Anticommuting sets for the XYZ model on an infinite chain

Each site has a spin ½ with Pauli matrices X, Y, Z, and a string is a product of these. H is the sum of h over all shifts of the site numbers. Enclose the ground-state energy per site, e₀, for
  (a) h = X₁X₂ + Y₁Y₂ + 2Z₁Z₂
  (b) h = −2X₁X₂ + Y₁Y₂ + 4Z₁Z₂
  (c) h = X₁X₂ + 3Y₁Y₂ + 2Z₁Z₂
  (d) h = −X₁X₂ − Y₁Y₂ + 4Z₁Z₂

Bounds are rounded outwards (lower ones down, upper ones up). Percentages come from the rounded numbers as printed.

(a) Giving each term its own lowest eigenvalue, e₀ ≥ −4. After averaging the state over shifts, a string and its shifts have the same mean. These terms anticommute:
  X₁X₂ with Y₂Y₃, Z₂Z₃
  Y₁Y₂ with X₂X₃, Z₂Z₃
  Z₁Z₂ with X₂X₃, Y₂Y₃
A sum Σ aP of mutually anticommuting strings squares to Σ a², so it is at least −√(Σ a²). Splitting the terms into such groups,
  2Z₁Z₂ + X₂X₃ ≥ −√(4 + 1) = −√5
  Y₁Y₂ ≥ −1
and e₀ ≥ −1 − √5 ≥ −3.2361.

Putting a = ⟨P⟩ gives Σ⟨P⟩² ≤ 1 on any such set. These inequalities can be added with weights, even where the sets overlap. The weighted sets
  1 × {Z₁Z₂, X₂X₃}
  1 × {Y₁Y₂, Z₂Z₃}
add up to ⟨X₁X₂⟩² + ⟨Y₁Y₂⟩² + 2⟨Z₁Z₂⟩² ≤ 2. By Cauchy–Schwarz, with each squared coupling divided by its coefficient in that sum,
  ⟨h⟩² ≤ 2·(1 + 1 + 4/2) = 8,
so e₀ ≥ −2√2 ≥ −2.8285.

For an upper bound, take the state (unnormalized, with Z = 1 on ↑), repeated every two sites:
  4|↑↓⟩ − |↓↑⟩ on sites 1 and 2, with ⟨X₁⟩ = ⟨Y₁⟩ = ⟨X₂⟩ = ⟨Y₂⟩ = 0, ⟨Z₁⟩ = 15/17, ⟨Z₂⟩ = −15/17, ⟨X₁X₂⟩ = ⟨Y₁Y₂⟩ = −8/17, ⟨Z₁Z₂⟩ = −1
A term's mean is the product of its parts' means in the blocks. The terms of h and of its shift by 1 give e₀ ≤ [−8/17 − 8/17 + 2·(−1) + 2·(−15/17)·(15/17)]/2 = −650/289 ≤ −2.2491.

Hence −2.8285 ≤ e₀ ≤ −2.2491, a gap of 26% of the trial energy's depth below the spectrum's mean (at 0). A ring of 12 sites gives −2.487 (uncertified).

(b) Term by term, e₀ ≥ −7. Grouping the terms,
  4Z₁Z₂ − 2X₂X₃ ≥ −√(16 + 4) = −2√5
  Y₁Y₂ ≥ −1
and e₀ ≥ −1 − 2√5 ≥ −5.4722.

The weighted sets
  2 × {Z₁Z₂, X₂X₃}
  1 × {Y₁Y₂, Z₂Z₃}
add up to 2⟨X₁X₂⟩² + ⟨Y₁Y₂⟩² + 3⟨Z₁Z₂⟩² ≤ 3. By Cauchy–Schwarz,
  ⟨h⟩² ≤ 3·(4/2 + 1 + 16/3) = 25,
so e₀ ≥ −5.

For an upper bound, take the uniform mixture with Z₁Z₂ = Z₂Z₃ = −1, repeated every two sites. Only products of the fixed strings have nonzero means, so ⟨X₁X₂⟩ = ⟨Y₁Y₂⟩ = ⟨X₂X₃⟩ = ⟨Y₂Y₃⟩ = 0. The terms of h and of its shift by 1 give e₀ ≤ [4·(−1) + 4·(−1)]/2 = −4.

Hence −5 ≤ e₀ ≤ −4, a gap of 25% of the trial energy's depth below the spectrum's mean (at 0). A ring of 12 sites gives −4.067.

(c) Term by term, e₀ ≥ −6. Grouping the terms,
  3Y₁Y₂ + 2Z₂Z₃ ≥ −√(9 + 4) = −√13
  X₁X₂ ≥ −1
and e₀ ≥ −1 − √13 ≥ −4.6056.

The weighted sets
  1 × {Y₁Y₂, X₂X₃}
  2 × {Y₁Y₂, Z₂Z₃}
add up to ⟨X₁X₂⟩² + 3⟨Y₁Y₂⟩² + 2⟨Z₁Z₂⟩² ≤ 3. By Cauchy–Schwarz,
  ⟨h⟩² ≤ 3·(1 + 9/3 + 4/2) = 18,
so e₀ ≥ −3√2 ≥ −4.2427.

For an upper bound, take the state, repeated every two sites:
  3i|↑↑⟩ + 5|↑↓⟩ − 5|↓↑⟩ + 3i|↓↓⟩ on sites 1 and 2, with ⟨X₁⟩ = ⟨Z₁⟩ = ⟨X₂⟩ = ⟨Z₂⟩ = 0, ⟨Y₁⟩ = 15/17, ⟨Y₂⟩ = −15/17, ⟨X₁X₂⟩ = ⟨Z₁Z₂⟩ = −8/17, ⟨Y₁Y₂⟩ = −1
The terms of h and of its shift by 1 give e₀ ≤ [−8/17 + 3·(−1) + 2·(−8/17) + 3·(−15/17)·(15/17)]/2 = −975/289 ≤ −3.3737.

Hence −4.2427 ≤ e₀ ≤ −3.3737, a gap of 26% of the trial energy's depth below the spectrum's mean (at 0). A ring of 12 sites gives −3.742.

(d) Term by term, e₀ ≥ −6. Grouping the terms,
  4Z₁Z₂ − X₂X₃ ≥ −√(16 + 1) = −√17
  −Y₁Y₂ ≥ −1
and e₀ ≥ −1 − √17 ≥ −5.1232.

The weighted sets
  1 × {Z₁Z₂, X₂X₃}
  1 × {Y₁Y₂, Z₂Z₃}
add up to ⟨X₁X₂⟩² + ⟨Y₁Y₂⟩² + 2⟨Z₁Z₂⟩² ≤ 2. By Cauchy–Schwarz,
  ⟨h⟩² ≤ 2·(1 + 1 + 16/2) = 20,
so e₀ ≥ −2√5 ≥ −4.4722.

For an upper bound, take the state, repeated every two sites:
  7|↑↓⟩ + |↓↑⟩ on sites 1 and 2, with ⟨X₁⟩ = ⟨Y₁⟩ = ⟨X₂⟩ = ⟨Y₂⟩ = 0, ⟨Z₁⟩ = 24/25, ⟨Z₂⟩ = −24/25, ⟨X₁X₂⟩ = ⟨Y₁Y₂⟩ = 7/25, ⟨Z₁Z₂⟩ = −1
The terms of h and of its shift by 1 give e₀ ≤ [−7/25 − 7/25 + 4·(−1) + 4·(−24/25)·(24/25)]/2 = −4.1232.

Hence −4.4722 ≤ e₀ ≤ −4.1232, a gap of 8.5% of the trial energy's depth below the spectrum's mean (at 0). A ring of 12 sites gives −4.248.